22 + 5 unequal charges on the sphere S² with the Coulomb repulsion 1/r

27 classical particles lie on the unit sphere in ℝ³: 22 of kind A with charge q = 1 and 5 of kind B with charge q = 2. A pair at chord distance r has the energy qq′ times 1/r. Enclose the lowest total energy E₀.

Bounds are rounded outwards (lower ones down, upper ones up). Unless stated otherwise, gaps come from the printed bounds.

With t = x·y = 1 − r²/2, two unit charges have f(t) = 1/(2 − 2t)^(1/2). The zonal polynomials of S² are P₁ = t, P₂ = (3t² − 1)/2, P₃ = (5t³ − 3t)/2, P₄ = (35t⁴ − 30t² + 3)/8, … By the addition theorem, Σ_ij z_i z_j P_k(t_ij) ≥ 0 for any weights z.

First take z = q. Then any h = Σ c_k P_k ≤ f with c₁, c₂, … ≥ 0 gives E₀ ≥ [1024c₀ − 42h(1)]/2, as Σq = 32 and Σq² = 42. That is the Delsarte–Yudin problem for M = 512/21 ≈ 24.381 equal particles. If their low multipoles vanished, a particle's partners would have Σ t^j = M⟨t^j⟩ − 1, with the uniform average ⟨t^j⟩, that is −1, 7.127, −1, 3.8762, −1, 2.483, … The best h of degree m touches f at the nodes t of their Gauss or Radau rule, with weights w, and proves 21 Σ w f. The table skips some m, and uses the unrounded t and w.
m | t (w) | f(t) | lower bound
1 | −0.043 (23.38) | 0.6925 | 339.9
2 | −1 (5.81), 0.274 (17.57) | 0.5000, 0.8297 | 367.1
3 | −0.600 (11.56), 0.501 (11.82) | 0.5591, 1.001 | 384.3
4 | −1 (2.54), −0.332 (11.77), 0.602 (9.07) | 0.5000, 0.6126, 1.121 | 391.47
5 | −0.792 (6.26), −0.073 (10.12), 0.670 (7.01) | 0.5282, 0.6825, 1.232 | 395.64
7 | −0.889 (3.42), −0.457 (6.78), 0.154 (7.64), 0.714 (5.54) | 0.5145, 0.5858, 0.7689, 1.323 | 397.67

A single h touches f at the same t for all pairs, whatever their charges. Instead give pairs of the kinds a and b their own h_ab = c_ab + Σ G_k[a, b] P_k ≤ f. If the matrices G_k are positive semidefinite, each multipole term T_k = ½ Σ_ij q_i q_j G_k[a_i, a_j] P_k(t_ij) is nonnegative, and E is a constant plus Σ_pairs qq′(f − h_ab) + Σ T_k. A certificate of degree 4, checked in interval arithmetic, is
h_AA = 0.8509 + 0.6 P₁ + 0.377 P₂ + 0.211 P₃ + 0.083 P₄
h_AB = 0.8457 + 0.573 P₁ + 0.341 P₂ + 0.173 P₃ + 0.059 P₄
h_BB = 0.8388 + 0.548 P₁ + 0.309 P₂ + 0.142 P₃ + 0.042 P₄
The G_k pass an exact positivity test, with determinants 0.00047, 0.00021, 3.3×10⁻⁵, 5.0×10⁻⁶. The constant is qq′c_ab for each pair, less ½q² Σ_k G_k[a, a] for each particle:
E₀ ≥ 231 × 0.8509 + 220 × 0.8457 + 40 × 0.8388 − 11 × 1.271 − 10 × 1.041 = 391.7729.

Semidefinite programs give the best certificates. The middle columns are the dual optimum's nearest shell with at least 0.05 partners, as t (partners), and are uncertified.
degree | A around A | A around B | B around B | lower bound | seconds
1 | −0.022 (21) | −0.056 (22) | −0.09 (4) | 340.0 | 0.09
2 | 0.302 (16.14) | 0.255 (15.69) | 0.206 (3.48) | 367.2 | 0.1
4 | 0.64 (8.49) | 0.573 (7.58) | 0.5 (2.28) | 391.89 | 0.1
6 | 0.752 (5.19) | 0.66 (5.78) | 0.555 (1.52) | 398.06 | 0.2
9 | 0.773 (3.93) | 0.69 (6.56) | 0.037 (2.18) | 399.066 | 0.3
15 | 0.776 (3.84) | 0.689 (6.56) | 0.046 (2.15) | 399.101 | 0.5
24 | 0.776 (3.84) | 0.69 (6.55) | 0.046 (2.19) | 399.101 | 0.9

The best of 800 numerical descents (point group C1) has its nearest pairs in these ranges (up to four in a row).
pairs | t (partners) | energy of all such pairs
A around A | 0.81 to 0.64 (4.55), 0.56 to −0.98 (16.45) | 198.467
A around B | 0.72 to 0.67 (4), 0.37 (0.2), 0.29 to 0.02 (6), −0.13 to −0.2 (1.2) | 165.753
B around B | 0.59 (2), 0.04 to 0.03 (0.8), −0.29 to −0.31 (0.8), −0.49 (0.4) | 35.090
So 399.101 ≤ E₀ ≤ 399.310. Relative to the correlation energy (the 91.69 saved over random positions), the gap is 1.8% with a single h of degree 7, and with matrices 65% at degree 1, 35% at 2, 8.1% at 4, 1.4% at 6, 0.27% at 9, 0.23% at 15 and 0.23% at 24.

From unrounded values, the last gap comes from f − h on AA pairs (34%), f − h on BB pairs (15%), T₉ (6%), T₈ (6%) and other terms, each no larger (39% in all). In the degree-24 certificate, the top eigenvectors of G₁, G₂, …, times the charges, weight a B 1.85, 1.71, 1.53, 1.31, 1.03, 0.68, 0.21, −0.54 times as much as an A, against the charge ratio 2.